Closed-form bounds for a benzenoid C₃₀H₁₆ hydrocarbon of eight rings in the Hubbard model

The molecule is C₃₀H₁₆, with the SMILES c1ccc2cc3c(cc2c1)c1cccc2cc4ccc5cccc6cc3c(c21)c4c56. Its 30 carbons, numbered in that order, have one π orbital each, and the 37 bonds are 1–2–…–10, 11–12–…–28, 29–30, 1–10, 4–9, 6–26, 7–11, 11–28, 15–28, 17–29, 20–30, 24–30 and 27–29. The Hamiltonian is H = −t Σ hᵢⱼ + U Σ nᵢ↑nᵢ↓, where hᵢⱼ = Σσ (c†ᵢσ cⱼσ + h.c.) hops along a bond. Here t = 1 and U = 2, so energies are in units of t.

We bracket E₀, the lowest energy of this finite lattice model with 30 π electrons, from the bond graph and its spectrum. Working figures are rounded, while bounds come from interval arithmetic.

Bounds are rounded outwards (lower ones down, upper ones up), and working figures to the nearest. Gaps and percentages come from the printed bounds, and a percentage after “at least” is rounded down.

The graph is bipartite, with the 15 atoms 1, 3, 5, 7, 9, 12, 14, 16, 18, 20, 22, 24, 26, 28 and 29 on one sublattice and 15 on the other, so by Lieb's theorem the ground state has spin 0. Its adjacency matrix A has no zero eigenvalues, and the eigenvalues are ±x, where y = x² solves y¹⁵ − 37y¹⁴ + 608y¹³ − … − 784 = 0. So x = 2.6663, 2.3813, 2.2121, 1.9777, 1.7959, 1.6503, 1.3954, 1.3158, 1.2309, 1.1384, 1.0764, 0.8861, 0.8105, 0.5162 and 0.3313. Dropping the repulsion gives E₀ ≥ −2Σx ≥ −42.770.

At half filling the repulsion equals Σ(nᵢ − 1)². Shared equally among each atom's bonds, it leaves 37 dimers, whose lowest states are singlets at w/2 − √(w²/4 + 4), with w the mean of 2/degree over the two ends.

degrees | bonds | w | energy ≥
2 and 2 | 8 | 1 | −1.5616
2 and 3 | 16 | 5/6 | −1.6263
3 and 3 | 13 | 2/3 | −1.6943

These add up to −60.5395, worse than dropping the repulsion. Give each atom all of its repulsion and half of each hop. Its d neighbours act as one orbital with hopping √d/2, so that star's lowest energy is 0.5 − √(0.25 + d). With 16 of degree 2 and 14 of degree 3, E₀ ≥ −16×1.0000 − 14×1.3028 = −34.2392.

Langer and Mattis's bound splits H − 15 by spin, into two copies of Tσ + 0.5Σsᵢ(nᵢσ − ½), where Tσ is one spin's hopping and sᵢ = 2nᵢ,−σ − 1 = ±1 is conserved. With s the diagonal matrix of those signs, each is at least −½tr√(A² + 0.25 − 0.5(As + sA)). Changing sign on one sublattice reverses only the last term, so by concavity it can be dropped:
E₀ ≥ 15 − tr√(A² + 0.25) ≈ 15 − 2(2.7128 + 2.4332 + 2.2679 + 2.0399 + 1.8642 + 1.7244 + 1.4823 + 1.4076 + 1.3286 + 1.2434 + 1.1869 + 1.0174 + 0.9523 + 0.7187 + 0.5998) = −30.9588, and the certified bound is E₀ ≥ −30.959.

From above, the free determinant has double occupancy 1/4 on each atom, so E₀ ≤ 15 − 2Σx ≤ −27.769.

The free determinant Φ can also be mixed with Σ(nᵢ↑ − ½)(nᵢ↓ − ½)Φ. Φ's bond orders pᵢⱼ = (sign A)ᵢⱼ run from 0.415 on 6–26 to 0.784 on 18–19. Before rounding, they have Σp⁴ = 4.806 over all pairs and Σp³ = 7.615 over bonds. By Wick's theorem the new state has norm² v = (30 + 2×4.806)/16 = 2.476, and lies (42.769 + 2×7.615)/(4v) = 5.856 above Φ. This two-state mixture has about −27.769 + 2.928 − √(2.928² + 4v), and gives E₀ ≤ −29.139.

With the two-state mixture, −30.959 ≤ E₀ ≤ −29.139, a gap of 6.2% of that state's binding energy from separate atoms. A matrix-product state of bond dimension 200 reaches −29.563, so at least 23% of that gap is on the upper side. The ground state is also a trial state at any other U′, with energy E₀ + (U′ − 2)D, where D = Σ⟨nᵢ↑nᵢ↓⟩. Langer and Mattis's bound is −39.241 at U′ = 0.5 and −23.603 at U′ = 4, so (−23.603 + 29.563)/2 ≤ D ≤ (−29.563 + 39.241)/1.5. The mean double occupancy D/30 therefore lies between 0.099 and 0.216.